Raising a lower bound a few operators at a time: one C–H σ bond and one C–N σ bond of dimethylamine with its N–C3 bond stretched to 2.90 Å

Dimethylamine (C₂H₇N, SMILES CNC, with its heavy atoms numbered from the left), with its N–C3 bond stretched from 1.45 to 2.90 Å. Bond lengths in Å: C3–H9 1.10. We keep 4 electrons in 4 atom-centred combinations of RHF/def2-SVP orbitals, and freeze the other 22. They are 1 = sp(C3→H9), 2 = s(H9), 3 = p(N→C3), 4 = sp(C3→N).

Let a_p and b_p remove an up and a down electron from orbital p, and E_pq = a_p†a_q + b_p†b_q. Then H = Σ h_pq E_pq + ½ Σ (pq|rs) (E_pq E_rs − δ_qr E_ps) is defined by these rounded integrals, with h_pq = h_qp and (pq|rs) = (qp|rs) = (rs|pq). Any others are set to zero. That can drop small repulsion integrals, apart from their mean field, which we add to h. With that and the rounding, this H is only a model of the active space. Energies are in millihartree.
h11 = −1667, h22 = −1374, h33 = −1055, h44 = −1479, h12 = −417, h13 = 5, h14 = −68, h23 = −1, h24 = 24, h34 = −28
(11|11) = 798, (11|22) = 495, (11|33) = 196, (11|44) = 556, (22|22) = 800, (22|33) = 160, (22|44) = 347, (33|33) = 661, (33|44) = 239, (44|44) = 565
(12|12) = 15, (14|14) = 54, (24|24) = 7, (34|34) = 6
(11|12) = 8, (11|13) = −3, (11|14) = 4, (11|23) = −2, (11|34) = −22, (22|12) = 28, (22|14) = −3, (22|23) = −6, (22|24) = −27, (22|34) = −7, (33|14) = 12, (33|23) = 2, (33|24) = 7, (33|34) = −17, (44|12) = −10, (44|13) = −2, (44|14) = 17, (44|24) = 12, (44|34) = −14
(12|24) = −4, (13|14) = −5, (14|34) = 2

E₀ is the lowest energy of this finite-basis H for N↑ = 2 up and N↓ = 2 down electrons. Write u_p = a_p†a_p and d_p = b_p†b_p for the occupations. ⟨H⟩ is linear in the moments, the expectation values of normal-ordered products, which make up the reduced density matrices (RDMs). As H is real, we can take the state to be real, so that a product and its adjoint have the same moment. We also average every state over exchanging up and down, so that ⟨d1⟩ = ⟨u1⟩ and so on. Minimizing ⟨H⟩ over all values of the moments that meet a chosen set of necessary conditions is a semidefinite program, and gives a lower bound (the variational 2-RDM method, or bootstrap).

The N-representability conditions that we impose are:
- Sum rules: ⟨(N↑ − 2)X⟩ = ⟨(N↓ − 2)X⟩ = 0, where X is 1, a_p†a_q or b_p†b_q.
- Box bounds: a product of occupations has a moment between 0 and 1, and any other moment is within ±0.5.
- ⟨A†A⟩ ≥ 0 for each single operator A that is a product of one or two creators or annihilators.
- The square O†O has ⟨O†O⟩ ≥ 0 for every real combination O of the operators in a chosen basis, so that their moment matrix ⟨A†B⟩ is positive semidefinite. It has a block for each way of changing N↑ and N↓, up to exchanging them: a†a (with b†b and 1), a†b, aa, ba, a†a†, a†b†, a and a†. Complete blocks give the P (pair), Q (hole pair) and G (particle–hole) conditions.

This H is small enough to diagonalize, so we do that first. To make a trial state, we take the main kets of the exact lowest state, and optimize and round their amplitudes. This trial state, which we don't normalize, gives an upper bound. In its kets, pq creates the singlet pair a_p†b_q† + a_q†b_p†, and pp creates a_p†b_p†.
ψ = 50|12 34⟩ + 45|11 34⟩ + 36|22 34⟩ + 20|11 33⟩ + 18|12 33⟩ + 15|12 44⟩ + 13|11 44⟩ + 12|22 44⟩ + 11|22 33⟩ − 5|11 23⟩ + 3|13 22⟩ + 3|14 23⟩
Its energy is U ≈ −4328.578, and its correlation energy, counted from the determinant of its most occupied natural orbitals, is 108. The orbitals hold 1.10, 0.90, 1.02 and 0.97 electrons, each rounded separately. By the gap we mean U minus the lower bound, and by a gain or loss a rise or fall of the lower bound. We also solve with complete blocks beforehand, and use that bound and E₀ to judge our progress and decide when to stop.

We start with these operators in the basis:
Complete blocks: a†a, aa
The bound is then −4344.05.

At each step we look for single operators or small groups that would rule out the current minimizer, and shortlist them, mainly by cheap estimates that use ψ. We try each candidate by solving again, and keep the one that raises the bound most per operator. Those that we show or work through are picked afterwards: the winner, and a sample that favours large gains and violations. Choices are made before rounding, and ties or very near ties are broken arbitrarily. Gains, losses and computed bounds follow from the rounded gaps, so a very small gain or loss shows as zero. Moments, matrix entries, weights and other diagnostics are each rounded from unrounded values, so they can disagree in the last digits, or show as zero when small. Numbers are computed in floating point unless they are called proved. Proved bounds are rounded outwards, and the windows between them come from the printed numbers, as do percentages. By the minimizer we mean the optimal moments, taken near their analytic centre if they aren't unique.

The dual solution is a certificate: it writes ⟨H⟩ as the bound plus nonnegative terms, such as weighted squares. A term's slack is its value in ψ, so the slacks add up to the gap and show where the bound, or ψ, falls short. In a tight certificate, an operator's square can therefore have a large weight only if the operator nearly annihilates ψ. A certificate's split into squares isn't unique, so squares that we quote in different places can come from different splits. If a square averages to −v at the minimizer, forcing it up to zero should raise the bound by about kv²/2, where k is its stiffness. A new operator often gains more than that, since it allows other squares too. One extra solve gives the stiffness of every square: 1/k = gᵀ(∇²Φ)⁻¹g, where g is the gradient of that average with respect to the independent moments, and Φ = −μ Σ log det is the interior-point solver's barrier, summed over the blocks and scalar inequalities, at the central path's point with μ = gap/200.

Step 1. The gap is 15.47. We try 22 candidates, and show 6.
Slack in each block or other part of the certificate, leaving out any that rounds to zero: a†a 15.2, aa 0.3.
Terms with most slack, taking at most one from each block: the square of u3 + d3 + 0.44 u4 − 2.17 + … with weight 22 has 7.3.
The off-diagonal moments that lower the minimizer's energy most, relative to ψ, are ⟨a1†b1†b4a4⟩ = −0.05 (0.00 in ψ; coefficient 108 in ⟨H⟩, counting every term with this moment), ⟨a3†b3†b4a4⟩ = −0.29 (0.05 in ψ; coefficient 12 in ⟨H⟩), ⟨a3†b4†b3a4⟩ = 0.12 (0.44 in ψ; coefficient 12 in ⟨H⟩) and ⟨a1†a4⟩ = 0.028 (0.018 in ψ; coefficient −272 in ⟨H⟩).
add | lowest eigenvector of the enlarged matrix | eigenvalue −v | eigenvector's square in ψ | k | kv²/2 | gain
a3†b4, a4†b3 | 0.7 a3†b4 − 0.7 a4†b3 | −0.24 | 0.11 | 420 | 12 | 5.01
a3†b4, a4†b3, a4†b4 | 0.7 a3†b4 − 0.7 a4†b3 + 0.3 a4†b4 | −0.30 | 0.021 | 760 | 34 | 7.84
b3a3, b4a3, b4a4 | 0.7 b4a4 + 0.7 b3a3 − 0.3 b4a3 | −0.30 | 0.020 | 760 | 34 | 7.84
b3a3, b4a4 | 0.7 b4a4 + 0.7 b3a3 | −0.25 | 0.10 | 420 | 13 | 5.03
a1†b1†, a2†b1†, a2†b2† | 0.7 a2†b1† + 0.6 a1†b1† + 0.4 a2†b2† | −0.013 | 0.0016 | 42000 | 3.5 | 1.41
a3†b3†, a3†b4†, a4†b4† | 0.7 a3†b3† + 0.7 a4†b4† + 0.3 a3†b4† | −0.30 | 0.021 | 760 | 34 | 7.90
We keep a3†b3†, a3†b4† and a4†b4†. To see why a3†b3† and a3†b4† go together, note that a3†b3†|12 44⟩ = −a3†b4†|12 34⟩. These kets have amplitudes 15 and 50 in ψ, so they cancel in a3†b3† + 0.3 a3†b4†. Its square averages to 0.00031 in ψ, against 0.042 for a3†b3† alone. The new certificate has a3†b4† in the square of a3†b3† + 0.38 a3†b4† + 0.2 a4†b4†, with weight 68, and its cross terms with a3†b4† supply −61 of the coefficient −112 of ⟨a3†a4⟩ in ⟨H⟩.

Step 2. The gap is 7.57. We try 22 candidates, and show 8.
Slack by part: a†a 7.3, aa 0.3.
(a) The minimizer has ⟨a1†b1†b4a4⟩ = −0.05 (0.00 in ψ; coefficient 108 in ⟨H⟩) and ⟨a2†b2†b4a4⟩ = −0.06 (0.00 in ψ; coefficient 14 in ⟨H⟩). For A = a1†b2†, B = a1†b1†, C = a4†b4† and D = a2†b2†,
⟨A†A⟩ = 1 − ⟨u1⟩ − ⟨u2⟩ + ⟨u1d2⟩ = 0.303
⟨A†B⟩ = −⟨a1†a2⟩ + ⟨d1a1†a2⟩ = −0.212, ⟨B†B⟩ = 1 − 2⟨u1⟩ + ⟨u1d1⟩ = 0.15
⟨A†C⟩ = ⟨a1†b2†b4a4⟩ = −0.003, ⟨B†C⟩ = ⟨a1†b1†b4a4⟩ = −0.054, ⟨C†C⟩ = 1 − 2⟨u4⟩ + ⟨u4d4⟩ = 0.07
⟨A†D⟩ = −⟨a1†a2⟩ + ⟨d2a1†a2⟩ = −0.269, ⟨B†D⟩ = ⟨a1†b1†b2a2⟩ = 0.161, ⟨C†D⟩ = ⟨a2†b2†b4a4⟩ = −0.056, ⟨D†D⟩ = 1 − 2⟨u2⟩ + ⟨u2d2⟩ = 0.24
So O = A + 0.8B + 0.7C + 0.6D has ⟨O†O⟩ = −0.10, against 0.040 in ψ.
Adding a1†b1†, a1†b2† and a2†b2† would give the enlarged matrix the lowest eigenvalue −0.052, whose eigenvector's square has stiffness 1600, which suggests a gain of 2.2. They gain 2.88, and separately they gain 0.36, 0.00 and 0.26.
(b) The minimizer has ⟨a1†b1†b4a4⟩ = −0.05 (0.00 in ψ; coefficient 108 in ⟨H⟩). For A = a4†b4†, B = a3†b4† and C = a1†b1†,
⟨A†A⟩ = 1 − 2⟨u4⟩ + ⟨u4d4⟩ = 0.070
⟨A†B⟩ = −⟨a3†a4⟩ + ⟨d4a3†a4⟩ = −0.171, ⟨B†B⟩ = 1 − ⟨u3⟩ − ⟨u4⟩ + ⟨u3d4⟩ = 0.45
⟨A†C⟩ = ⟨a1†b1†b4a4⟩ = −0.054, ⟨B†C⟩ = ⟨a1†b1†b4a3⟩ = 0.007, ⟨C†C⟩ = 1 − 2⟨u1⟩ + ⟨u1d1⟩ = 0.15
So O = A + 0.4B + 0.3C has ⟨O†O⟩ = −0.012, against 0.019 in ψ.
Adding a1†b1† would give eigenvalue −0.011 and stiffness 8100, so we expect 0.49. It gains 0.36.
Gains from other candidates: a1†b1, a1†b2 and a2†b1 → 1.34; b1a1, b1a2 and b2a2 → 1.20; a1†b1† and a1†b2† → 1.71; a1†b1† and a2†b1† → 1.73; a2†b1† and a2†b2† → 1.23; a2†b2† → 0.26.
We keep a1†b1†, a1†b2† and a2†b2†. The operator a1†b2† + 0.9 a2†b2† puts an electron into the bonding combination of sp(C3→H9) and s(H9), φ1 + 0.9φ2 (where φ_p is orbital p), which already holds 0.99 up electrons. So its square averages to only 0.0079 in ψ, against 0.29 for a1†b2† alone. The new certificate has a1†b2† in the square of a1†b2† + 0.68 a2†b2† + 0.54 a1†b1† + 0.13 a4†b4† + …, with weight 144, and its cross terms with a1†b2† supply −350 of the coefficient −1668 of ⟨a1†a2⟩ in ⟨H⟩.

Step 3. The gap is 4.69. We try 25 candidates, and show 10.
Slack by part: a†a 4.18, aa 0.28, a†b† 0.23.
Terms with most slack: the square of a1†a4 + b1†b4 + 0.98 a4†a1 + 1.02 + … with weight 39 has 1.7.
Off the diagonal, the energy is lowered most by ⟨a1†b4†b1a4⟩ = −0.039 (−0.016 in ψ; coefficient 108 in ⟨H⟩), ⟨a1†a4⟩ = 0.024 (0.018 in ψ; coefficient −272 in ⟨H⟩) and ⟨a1†b1†b4a4⟩ = −0.009 (0.000 in ψ; coefficient 108 in ⟨H⟩).
The minimizer has ⟨d4a3†a4⟩ = 0.1343 (0.1367 in ψ; coefficient −56 in ⟨H⟩). For A = a3†b3†, B = a3†b4†, C = a4†b4† and D = a2†b4†,
⟨A†A⟩ = 1 − 2⟨u3⟩ + ⟨u3d3⟩ = 0.04071
⟨A†B⟩ = −⟨a3†a4⟩ + ⟨d3a3†a4⟩ = −0.13456, ⟨B†B⟩ = 1 − ⟨u3⟩ − ⟨u4⟩ + ⟨u3d4⟩ = 0.4466
⟨A†C⟩ = ⟨a3†b3†b4a4⟩ = 0.05063, ⟨B†C⟩ = −⟨a3†a4⟩ + ⟨d4a3†a4⟩ = −0.17089, ⟨C†C⟩ = 1 − 2⟨u4⟩ + ⟨u4d4⟩ = 0.0698
⟨A†D⟩ = ⟨a2†b4†b3a3⟩ = −0.0015, ⟨B†D⟩ = −⟨a2†a3⟩ + ⟨d4a2†a3⟩ = 0.0094, ⟨C†D⟩ = −⟨a2†a4⟩ + ⟨d4a2†a4⟩ = 0.0231, ⟨D†D⟩ = 1 − ⟨u2⟩ − ⟨u4⟩ + ⟨u2d4⟩ = 0.29
So O = A + 0.47B + 0.43C − 0.04D has ⟨O†O⟩ = −0.00031, against 0.00060 in ψ.
Adding a2†b4† would give eigenvalue −0.0010 and stiffness 150000, so we expect 0.08. It gains 0.12.
Other candidates:
add | eigenvector | −v | in ψ | k | kv²/2 | gain
a1†b1, a1†b2, a3†b4 | 0.8 a1†b2 − 0.5 a1†b1 − 0.4 a3†b4 | −0.0054 | 0.0048 | 4000 | 0.06 | 0.10
a1†b1, a1†b2, a4†b3 | 0.8 a1†b2 − 0.5 a1†b1 + 0.3 a4†b3 | −0.0075 | 0.0055 | 4000 | 0.11 | 0.12
a1†b1, a2†b1, a3†b4 | 0.7 a2†b1 + 0.6 a1†b1 + 0.4 a3†b4 | −0.0066 | 0.0046 | 4600 | 0.10 | 0.16
b1a2, b2a2, b4a4 | 0.8 b2a2 − 0.6 b1a2 + 0.3 b4a4 | −0.0042 | 0.0049 | 4800 | 0.04 | 0.06
a1†b4† | 0.7 a1†b2† + 0.5 a2†b2† + 0.4 a4†b4† + 0.06 a1†b4† + … | −0.00046 | 0.0012 | 330000 | 0.03 | 0.07
a1†b4†, a2†b4† | 0.5 a1†b2† + 0.4 a4†b4† + 0.4 a2†b2† − 0.3 a2†b4† + … | −0.0022 | 0.0019 | 25000 | 0.06 | 0.13
a2†b1†, a4†b1†, a4†b2† | 0.5 a2†b1† + 0.5 a2†b2† + 0.4 a4†b4† − 0.3 a4†b2† + … | −0.0026 | 0.0019 | 20000 | 0.07 | 0.14
a2†b3† | 0.6 a1†b2† + 0.5 a3†b3† + 0.4 a2†b2† + 0.04 a2†b3† + … | −0.00030 | 0.00072 | 550000 | 0.02 | 0.04
a2†b4†, a4†b2† | 0.6 a4†b4† + 0.6 a1†b2† + 0.4 a2†b2† + 0.3 a1†b1† + … | −0.0016 | 0.0014 | 88000 | 0.11 | 0.15
We keep a2†b4†, which puts a pair into s(H9) and sp(C3→N). The new certificate has a2†b4† in the square of a1†b2† + 0.62 a1†b1† + 0.62 a2†b2† − 0.05 a2†b4† + …, with weight 144, and its cross terms with a2†b4† supply −14 of the coefficient −16 of ⟨a1†b2†b4a2⟩ in ⟨H⟩.

Step 4. The gap is 4.57. We try 24 candidates, and show 9.
(a) The minimizer has ⟨a1†b3†b2a4⟩ = 0.029 (0.005 in ψ; coefficient 0 in ⟨H⟩) and ⟨u1d2⟩ = 0.299 (0.293 in ψ). For A = a1†b2, B = a1†b1 and C = a4†b3,
⟨A†A⟩ = ⟨u2⟩ − ⟨u1d2⟩ = 0.153
⟨A†B⟩ = ⟨a1†a2⟩ − ⟨d1a1†a2⟩ = 0.212, ⟨B†B⟩ = ⟨u1⟩ − ⟨u1d1⟩ = 0.297
⟨A†C⟩ = −⟨a1†b3†b2a4⟩ = −0.029, ⟨B†C⟩ = −⟨a1†b3†b1a4⟩ = 0.004, ⟨C†C⟩ = ⟨u3⟩ − ⟨u3d4⟩ = 0.07
So O = A − 0.7B + 0.4C has ⟨O†O⟩ = −0.013, against 0.0085 in ψ.
Adding a1†b1, a1†b2 and a4†b3 would give eigenvalue −0.0078 and stiffness 3800, so we expect 0.12. They gain 0.11.
(b) The minimizer has ⟨a1†b3†b2a4⟩ = 0.029 (0.005 in ψ; coefficient 0 in ⟨H⟩). For A = a2†b1, B = a1†b1 and C = a3†b4,
⟨A†A⟩ = ⟨u1⟩ − ⟨u1d2⟩ = 0.251
⟨A†B⟩ = −⟨d1a1†a2⟩ = −0.273, ⟨B†B⟩ = ⟨u1⟩ − ⟨u1d1⟩ = 0.297
⟨A†C⟩ = −⟨a1†b3†b2a4⟩ = −0.029, ⟨B†C⟩ = −⟨a1†b3†b1a4⟩ = 0.004, ⟨C†C⟩ = ⟨u4⟩ − ⟨u3d4⟩ = 0.041
So O = A + 0.9B + 0.5C has ⟨O†O⟩ = −0.015, against 0.0082 in ψ.
Adding a1†b1, a2†b1 and a3†b4 would give eigenvalue −0.0072 and stiffness 4500, so we expect 0.12. They gain 0.19.
Gains from other candidates: a1†b1, a1†b2 and a3†b4 → 0.10; b2a1, b2a2 and b4a4 → 0.03; b1a2, b2a2 and b4a4 → 0.03; b2a2, b4a3 and b4a4 → 0.02; a1†b4† → 0.01; a2†b1† → 0.01; a4†b3† → 0.02.
We keep a1†b1, a2†b1 and a3†b4. The operator a1†b1 + 0.9 a2†b1 puts an electron into the bonding combination of sp(C3→H9) and s(H9), φ1 + 0.9φ2, which already holds 0.99 up electrons. So its square averages to only 0.0090 in ψ, against 0.29 for a1†b1 alone. The new certificate has a1†b1 in the square of a2†b1 + 0.91 a1†b1 + 0.17 a3†b4, with weight 65, and its cross terms with a1†b1 supply all of the coefficient −20 of ⟨a1†b3†b1a4⟩ in ⟨H⟩.

Step 5. The gap is 4.38. We try 31 candidates, and show 9.
The minimizer has ⟨a1†b3†b1a4⟩ = −0.009 (0.000 in ψ; coefficient −20 in ⟨H⟩) and ⟨a1†b4†b1a4⟩ = −0.031 (−0.016 in ψ; coefficient 108 in ⟨H⟩). For A = a3†b4, B = a1†b1, C = a2†b1 and D = a4†b4,
⟨A†A⟩ = ⟨u4⟩ − ⟨u3d4⟩ = 0.0404
⟨A†B⟩ = −⟨a1†b3†b1a4⟩ = 0.0091, ⟨B†B⟩ = ⟨u1⟩ − ⟨u1d1⟩ = 0.2965
⟨A†C⟩ = −⟨a1†b3†b2a4⟩ = −0.0152, ⟨B†C⟩ = −⟨d1a1†a2⟩ = −0.2726, ⟨C†C⟩ = ⟨u1⟩ − ⟨u1d2⟩ = 0.2518
⟨A†D⟩ = −⟨d4a3†a4⟩ = −0.1335, ⟨B†D⟩ = −⟨a1†b4†b1a4⟩ = 0.0315, ⟨C†D⟩ = −⟨a1†b4†b2a4⟩ = −0.0025, ⟨D†D⟩ = ⟨u4⟩ − ⟨u4d4⟩ = 0.445
So O = A − 0.6B − 0.6C + 0.34D has ⟨O†O⟩ = −0.0023, against 0.0023 in ψ.
Adding a4†b4 would give eigenvalue −0.0013 and stiffness 19000, so we expect 0.02. It gains 0.03.
Other candidates:
add | eigenvector | −v | in ψ | k | kv²/2 | gain
a3†b3 | 0.7 a3†b4 + 0.5 a2†b1 + 0.4 a1†b1 − 0.2 a3†b3 | −0.0026 | 0.00053 | 7700 | 0.03 | 0.06
a3†b3, a4†b3 | 0.6 a4†b3 − 0.5 a2†b1 − 0.5 a1†b1 + 0.3 a3†b3 + … | −0.012 | 0.0023 | 2700 | 0.19 | 0.14
a4†b3 | 0.6 a2†b1 + 0.5 a1†b1 − 0.5 a4†b3 − 0.4 a3†b4 | −0.0069 | 0.0025 | 3100 | 0.07 | 0.05
b2a1, b2a2, b4a4 | 0.8 b2a2 − 0.5 b2a1 + 0.4 b4a4 | −0.0065 | 0.0064 | 5600 | 0.12 | 0.23
b1a2, b2a2, b4a4 | 0.8 b2a2 − 0.5 b1a2 + 0.4 b4a4 | −0.0065 | 0.0064 | 5600 | 0.12 | 0.23
a2†b1† | 0.6 a2†b1† − 0.5 a3†b3† − 0.4 a4†b4† − 0.3 a3†b4† + … | −0.00058 | 0.00084 | 54000 | 0.01 | 0.02
a4†b1† | 0.7 a4†b4† + 0.5 a1†b1† − 0.3 a3†b3† + 0.08 a4†b1† + … | −0.00084 | 0.0020 | 64000 | 0.02 | 0.06
a4†b2† | 0.7 a4†b4† + 0.5 a1†b1† + 0.3 a1†b2† − 0.06 a4†b2† + … | −0.00072 | 0.0020 | 77000 | 0.02 | 0.06
We keep b2a1, b2a2 and b4a4. The operator b2a1 − 1.1 b2a2 takes an electron from the antibonding combination of sp(C3→H9) and s(H9), φ1 − 1.1φ2, which holds only 0.011 up electrons. So its square averages to only 0.012 in ψ, against 0.29 for b2a1 alone. The new certificate has b2a1 in the square of b2a2 − 0.72 b2a1 + 0.2 b4a4, with weight 77.

Step 6. The gap is 4.15. We try 40 candidates, and show 10.
(a) The minimizer has ⟨a1†b4†b1a4⟩ = −0.038 (−0.016 in ψ; coefficient 108 in ⟨H⟩). For A = a3†b4, B = a4†b4 and C = a1†b1,
⟨A†A⟩ = ⟨u4⟩ − ⟨u3d4⟩ = 0.0406
⟨A†B⟩ = −⟨d4a3†a4⟩ = −0.1340, ⟨B†B⟩ = ⟨u4⟩ − ⟨u4d4⟩ = 0.445
⟨A†C⟩ = −⟨a1†b3†b1a4⟩ = 0.0066, ⟨B†C⟩ = −⟨a1†b4†b1a4⟩ = 0.038, ⟨C†C⟩ = ⟨u1⟩ − ⟨u1d1⟩ = 0.30
So O = A + 0.3B − 0.06C has ⟨O†O⟩ = −0.00083, against 0.0011 in ψ.
Adding a4†b4 would give eigenvalue −0.0021 and stiffness 26000, so we expect 0.06. It gains 0.07.
(b) The minimizer has ⟨a2†b2†b4a4⟩ = −0.0064 (0.000 in ψ; coefficient 14 in ⟨H⟩), ⟨a2†b2†b4a3⟩ = 0.008 (0.000 in ψ; coefficient 0 in ⟨H⟩), ⟨u1d2⟩ = 0.297, ⟨u2d2⟩ = 0.155, ⟨u3d4⟩ = 0.44, ⟨u4d4⟩ = 0.0405, ⟨d2a1†a2⟩ = 0.2138, ⟨d4a3†a4⟩ = 0.134, ⟨a1†b2†b3a4⟩ = 0.008 and ⟨a1†b2†b4a4⟩ = 0.0022. For O = b4a4 + 0.8 b2a2 − 0.6 b2a1 − 0.3 b3a4,
⟨O†O⟩ = ⟨u4d4⟩ + 0.64⟨u2d2⟩ + 0.36⟨u1d2⟩ + 0.09⟨u3d4⟩ + 1.6⟨a2†b2†b4a4⟩ − 1.2⟨a1†b2†b4a4⟩ − 0.6⟨d4a3†a4⟩ − 0.96⟨d2a1†a2⟩ − 0.48⟨a2†b2†b4a3⟩ + 0.36⟨a1†b2†b3a4⟩ = 0.2862 (diagonal) − 0.2995 (cross terms) = −0.0133, against 0.0010 in ψ.
Adding b3a4 would give eigenvalue −0.0061 and stiffness 20000, so we expect 0.37. It gains 0.30.
Gains from other candidates: a3†b3 → 0.04; a3†b3 and a4†b4 → 0.15; b1a1 → 0.04; b1a2 → 0.04; b3a3 → 0.02; b4a3 → 0.28; b1a4 → 0.07; a4†b1† → 0.05.
We keep b3a4, which takes a pair from p(N→C3) and sp(C3→N). Note that b4a4|12 44⟩ = b3a4|12 34⟩. These kets have amplitudes 15 and 50 in ψ, so they cancel in b4a4 − 0.3 b3a4. Its square averages to 0.00014 in ψ, against 0.042 for b4a4 alone. The new certificate has b3a4 in the square of b4a4 + 0.63 b2a2 − 0.44 b2a1 − 0.3 b3a4, with weight 45, and its cross terms with b3a4 supply −27 of the coefficient −56 of ⟨d4a3†a4⟩ in ⟨H⟩.

Step 7. The gap is 3.85. We try 39 candidates, and show 10.
(a) The minimizer has ⟨u1d2⟩ = 0.297 (0.293 in ψ) and ⟨a1†b4†b2a3⟩ = −0.011 (−0.004 in ψ; coefficient 0 in ⟨H⟩). For A = a2†b1, B = a1†b1 and C = a4†b3,
⟨A†A⟩ = ⟨u1⟩ − ⟨u1d2⟩ = 0.2527
⟨A†B⟩ = −⟨d1a1†a2⟩ = −0.27248, ⟨B†B⟩ = ⟨u1⟩ − ⟨u1d1⟩ = 0.2956
⟨A†C⟩ = −⟨a1†b4†b2a3⟩ = 0.0106, ⟨B†C⟩ = −⟨a1†b3†b1a4⟩ = 0.0034, ⟨C†C⟩ = ⟨u3⟩ − ⟨u3d4⟩ = 0.067
So O = A + 0.9B − 0.2C has ⟨O†O⟩ = −0.0011, against 0.0033 in ψ.
Adding a4†b3 would give eigenvalue −0.0012 and stiffness 6900, so we expect less than 0.01. It gains 0.01.
(b) The minimizer has ⟨a1†b4†b1a4⟩ = −0.039 (−0.016 in ψ; coefficient 108 in ⟨H⟩) and ⟨a1†b3†b1a3⟩ = −0.001 (0.017 in ψ; coefficient 0 in ⟨H⟩). For A = a1†b2, B = a3†b3, C = a4†b4 and D = a1†b1,
⟨A†A⟩ = ⟨u2⟩ − ⟨u1d2⟩ = 0.155
⟨A†B⟩ = −⟨a1†b3†b2a3⟩ = −0.001, ⟨B†B⟩ = ⟨u3⟩ − ⟨u3d3⟩ = 0.447
⟨A†C⟩ = −⟨a1†b4†b2a4⟩ = −0.003, ⟨B†C⟩ = −⟨a3†b4†b3a4⟩ = −0.444, ⟨C†C⟩ = ⟨u4⟩ − ⟨u4d4⟩ = 0.445
⟨A†D⟩ = ⟨a1†a2⟩ − ⟨d1a1†a2⟩ = 0.213, ⟨B†D⟩ = −⟨a1†b3†b1a3⟩ = 0.001, ⟨C†D⟩ = −⟨a1†b4†b1a4⟩ = 0.039, ⟨D†D⟩ = ⟨u1⟩ − ⟨u1d1⟩ = 0.296
So O = A + 0.9B + 0.9C − 0.8D has ⟨O†O⟩ = −0.058, against 0.010 in ψ.
Adding a1†b2, a3†b3 and a4†b4 would give eigenvalue −0.021 and stiffness 780, so we expect 0.17. They gain 0.63, and separately they gain 0.10, 0.09 and 0.06.
Gains from other candidates: a1†b2 → 0.10; a2†b2, a3†b3 and a4†b4 → 0.33; a3†b3 → 0.09; a3†b3 and a4†b4 → 0.21; b1a1 → 0.07; b1a1, b1a2 and b3a3 → 0.09; b3a3 → 0.01; a4†b1† → 0.11.
We keep a1†b2, a3†b3 and a4†b4. Note that a3†b4|12 44⟩ = a3†b3|12 34⟩. These kets have amplitudes 15 and 50 in ψ, so they cancel in a3†b4 − 0.3 a3†b3. Its square averages to 0.00085 in ψ, against 0.043 for a3†b4 alone. The new certificate has a3†b3 in the square of a3†b4 + 0.93 a2†b1 + 0.9 a1†b1 − 0.22 a3†b3 + …, with weight 34.

Step 8. The gap is 3.22. We try 34 candidates, and show 6.
Terms with most slack: the square of u3 + d3 + 0.7 u4 − 2.23 + … with weight 252 has 0.6; the square of a1†b1 + 0.66 a2†b1 − 0.53 a1†b2 − 0.08 a4†b4 + … with weight 310 has 0.44.
The minimizer has ⟨d4a3†a4⟩ = 0.133 (0.137 in ψ; coefficient −56 in ⟨H⟩) and ⟨u4d4⟩ = 0.0408 (0.0422 in ψ). For A = a4†b4†, B = a3†b4†, C = a2†b4† and D = a4†b1†,
⟨A†A⟩ = 1 − 2⟨u4⟩ + ⟨u4d4⟩ = 0.07010
⟨A†B⟩ = −⟨a3†a4⟩ + ⟨d4a3†a4⟩ = −0.17156, ⟨B†B⟩ = 1 − ⟨u3⟩ − ⟨u4⟩ + ⟨u3d4⟩ = 0.4460
⟨A†C⟩ = −⟨a2†a4⟩ + ⟨d4a2†a4⟩ = 0.02457, ⟨B†C⟩ = −⟨a2†a3⟩ + ⟨d4a2†a3⟩ = 0.0121, ⟨C†C⟩ = 1 − ⟨u2⟩ − ⟨u4⟩ + ⟨u2d4⟩ = 0.297
⟨A†D⟩ = −⟨a1†a4⟩ + ⟨d4a1†a4⟩ = −0.01998, ⟨B†D⟩ = ⟨a1†b4†b3a4⟩ = 0.0051, ⟨C†D⟩ = ⟨a1†b4†b2a4⟩ = 0.0018, ⟨D†D⟩ = 1 − ⟨u1⟩ − ⟨u4⟩ + ⟨u1d4⟩ = 0.216
So O = A + 0.39B − 0.1C + 0.1D has ⟨O†O⟩ = −0.00024, against 0.0016 in ψ.
Adding a4†b1† would give eigenvalue −0.0010 and stiffness 400000, so we expect 0.20. It gains 0.17.
Gains from other candidates: a2†b3 → 0.00; a4†b3 → 0.01; b1a1 and b4a1 → 0.16; b3a3 → 0.01; a4†b2† → 0.15.
We keep a4†b1†, which puts a pair into sp(C3→H9) and sp(C3→N).

Step 9. The gap is 3.05. We try 31 candidates, and show 8.
Slack by part: a†a 1.88, a†b 0.43, aa 0.30, ba 0.04, a†b† 0.40.
The minimizer has ⟨a2†b4†b2a4⟩ = 0.034 (0.017 in ψ; coefficient 14 in ⟨H⟩). For A = a2†b1, B = a2†b2, C = a4†b4 and D = a3†b3,
⟨A†A⟩ = ⟨u1⟩ − ⟨u1d2⟩ = 0.2547
⟨A†B⟩ = ⟨a1†a2⟩ − ⟨d2a1†a2⟩ = 0.2717, ⟨B†B⟩ = ⟨u2⟩ − ⟨u2d2⟩ = 0.2952
⟨A†C⟩ = −⟨a1†b4†b2a4⟩ = −0.0016, ⟨B†C⟩ = −⟨a2†b4†b2a4⟩ = −0.0343, ⟨C†C⟩ = ⟨u4⟩ − ⟨u4d4⟩ = 0.4445
⟨A†D⟩ = −⟨a1†b3†b2a3⟩ = 0.0023, ⟨B†D⟩ = −⟨a2†b3†b2a3⟩ = 0.0253, ⟨C†D⟩ = −⟨a3†b4†b3a4⟩ = −0.4429, ⟨D†D⟩ = ⟨u3⟩ − ⟨u3d3⟩ = 0.4466
So O = A − 0.9B − 0.9C − 0.85D has ⟨O†O⟩ = −0.0081, against 0.0022 in ψ.
Adding a2†b2 would give eigenvalue −0.0036 and stiffness 9100, so we expect 0.06. It gains 0.09.
Gains from other candidates: a1†b4 → 0.03; b1a1 and b4a1 → 0.12; b3a3 → 0.01; b2a4 → 0.01; a1†b4† → 0.00; a3†b1† → 0.02; a4†b3† → 0.02.
We keep a2†b2, which flips the spin in s(H9). The operator a2†b2 − 0.9 a2†b1 takes an electron from the antibonding combination of s(H9) and sp(C3→H9), φ2 − 0.9φ1, which holds only 0.011 down electrons. So its square averages to only 0.011 in ψ, against 0.29 for a2†b2 alone. The new certificate has a2†b2 in the square of a1†b2 − 0.69 a1†b1 − 0.69 a2†b1 + 0.69 a2†b2 + …, with weight 52.

Step 10. The gap is 2.960. We try 38 candidates, and show 7.
Off the diagonal, the energy is lowered most by ⟨a1†b4†b1a4⟩ = −0.028 (−0.016 in ψ; coefficient 108 in ⟨H⟩), ⟨a1†a4⟩ = 0.023 (0.018 in ψ; coefficient −272 in ⟨H⟩) and ⟨a1†b1†b4a4⟩ = −0.004 (0.000 in ψ; coefficient 108 in ⟨H⟩).
add | eigenvector | −v | in ψ | k | kv²/2 | gain
a4†b1 | 0.6 a1†b2 − 0.5 a2†b1 − 0.5 a1†b1 + 0.024 a4†b1 + … | −0.00016 | 0.00052 | 1300000 | 0.017 | 0.048
b1a1 | 0.8 b4a4 − 0.4 b2a1 + 0.4 b1a1 − 0.2 b3a4 + … | −0.00090 | 0.00074 | 80000 | 0.032 | 0.059
b3a3 | 0.7 b3a3 − 0.5 b2a2 + 0.4 b2a1 − 0.3 b3a4 + … | −0.0011 | 0.00086 | 1400 | 0.001 | 0.006
a1†b3†, a1†b4†, a2†b3† | 0.7 a4†b4† + 0.4 a1†b3† + 0.4 a2†b3† + 0.3 a1†b4† + … | −0.0024 | 0.0013 | 6500 | 0.019 | 0.044
a1†b3†, a2†b3† | 0.8 a4†b4† + 0.3 a3†b4† + 0.3 a1†b3† + 0.3 a2†b3† + … | −0.0014 | 0.0019 | 8200 | 0.008 | 0.029
a2†b1† | 0.6 a2†b1† + 0.5 a3†b3† + 0.4 a4†b4† − 0.3 a1†b2† + … | −0.00067 | 0.00050 | 130000 | 0.029 | 0.034
a4†b3† | 0.5 a3†b3† + 0.5 a1†b2† + 0.4 a4†b4† + 0.3 a4†b3† + … | −0.00055 | 0.00071 | 140000 | 0.021 | 0.049
We keep b1a1, which takes a pair from sp(C3→H9). The operator b1a1 − 1.1 b2a1 takes an electron from the antibonding combination of sp(C3→H9) and s(H9), φ1 − 1.1φ2, which holds only 0.011 down electrons. So its square averages to only 0.012 in ψ, against 0.26 for b1a1 alone. The new certificate has b1a1 in the square of b4a4 − 0.42 b2a1 − 0.31 b3a4 + 0.31 b1a1 + 0.22 b2a2, with weight 74, and its cross terms with b1a1 supply 10 of the coefficient 30 of ⟨a1†b1†b2a2⟩ in ⟨H⟩.

Step 11. The gap is 2.901. We try 37 candidates, and show 10.
add | eigenvector | −v | in ψ | k | kv²/2 | gain
a1†b3, a2†b4, a4†b3 | 0.7 a4†b3 + 0.6 a2†b1 − 0.3 a2†b2 + 0.2 a1†b1 + … | −0.0017 | 0.00059 | 2200 | 0.003 | 0.073
a4†b1 | 0.7 a1†b2 + 0.4 a2†b2 − 0.4 a1†b1 + 0.023 a4†b1 + … | −0.00015 | 0.00041 | 1000000 | 0.011 | 0.042
a4†b3 | 0.6 a1†b1 + 0.5 a2†b1 + 0.5 a4†b3 − 0.2 a4†b4 + … | −0.00075 | 0.0011 | 2700 | 0.001 | 0.008
b4a1 | 0.7 b4a4 + 0.5 b1a1 − 0.5 b2a1 − 0.06 b4a1 + … | −0.00066 | 0.00060 | 320000 | 0.070 | 0.057
b4a2 | 0.7 b4a4 + 0.5 b1a1 − 0.5 b2a1 − 0.07 b4a2 + … | −0.00065 | 0.00068 | 260000 | 0.055 | 0.055
b3a3 | 0.7 b3a3 + 0.4 b4a4 − 0.4 b3a4 − 0.3 b2a2 + … | −0.00042 | 0.00090 | 7500 | 0.001 | 0.019
b2a4 | 0.9 b4a4 + 0.4 b1a1 − 0.3 b3a4 − 0.04 b2a4 + … | −0.00012 | 0.00084 | 200000 | 0.001 | 0.006
a1†b3†, a2†b3† | 0.8 a4†b4† + 0.3 a3†b4† + 0.3 a1†b3† + 0.3 a2†b3† + … | −0.00094 | 0.0018 | 9700 | 0.004 | 0.022
a1†b4† | 0.6 a4†b4† − 0.5 a3†b3† + 0.5 a1†b1† + 0.2 a1†b4† + … | −0.00024 | 0.0013 | 54000 | 0.002 | 0.016
a4†b3† | 0.6 a3†b3† + 0.5 a4†b4† + 0.4 a1†b2† + 0.3 a4†b3† + … | −0.00036 | 0.00065 | 190000 | 0.012 | 0.039
We keep b4a1, which takes a pair from sp(C3→H9) and sp(C3→N).

At step 3 we also tried adding many operators at once and pruning them, but got no better small group. With 21 operators added, the bound is −4331.422 and the gap is 2.844. We stop here, because little is left to gain in this way.

To judge what completing one block would gain, we can add up kv²/2 over the negative eigenvectors that it would have at the last minimizer:
block | lowest eigenvalue | Σ kv²/2 | gain
a†b | −0.0029 | 0.031 | 0.170
ba | −0.0033 | 0.020 | 0.244
a†a† | 0 | 0 | 0.000
a†b† | −0.0029 | 0.024 | 0.150
Completing every block, which gives all of P, Q and G, would leave a gap of 2.296. Adding the T1 and T2 conditions as well, ⟨O†O + OO†⟩ ≥ 0 for every cubic O, would leave 0.544.

The sum-of-squares certificate for the conditions that we chose, rounded to rational numbers and verified in exact arithmetic, proves E₀ ≥ −4331.422. These are some of its main squares:
weight | operator | slack
780 | d3 + 0.75 u3 + 0.56 d4 − 1.66 + … | 0.35
522 | u2 + 0.54 a1†a2 + 0.46 u3 − 1.16 + … | 0.17
302 | d2 − 0.67 u3 + 0.56 b1†b2 − 0.47 b2†b1 + … | 0.13
263 | a1†b1 + 0.74 a2†b1 − 0.61 a1†b2 + 0.14 a3†b4 + … | 0.26
128 | u4 + 0.54 u3 + 0.43 d4 − 0.99 + … | 0.23
63 | d4 − 0.91 u3 + 0.29 b1†b2 + 0.27 b1†b4 + … | 0.22

With the trial state, we have proved −4331.422 ≤ E₀ ≤ −4328.578, a window of 2.844, or 2.6% of ψ's correlation energy. Our earlier diagonalization gave E₀ ≈ −4329.122, so the lower bound is off by 2.300 and the upper by 0.544.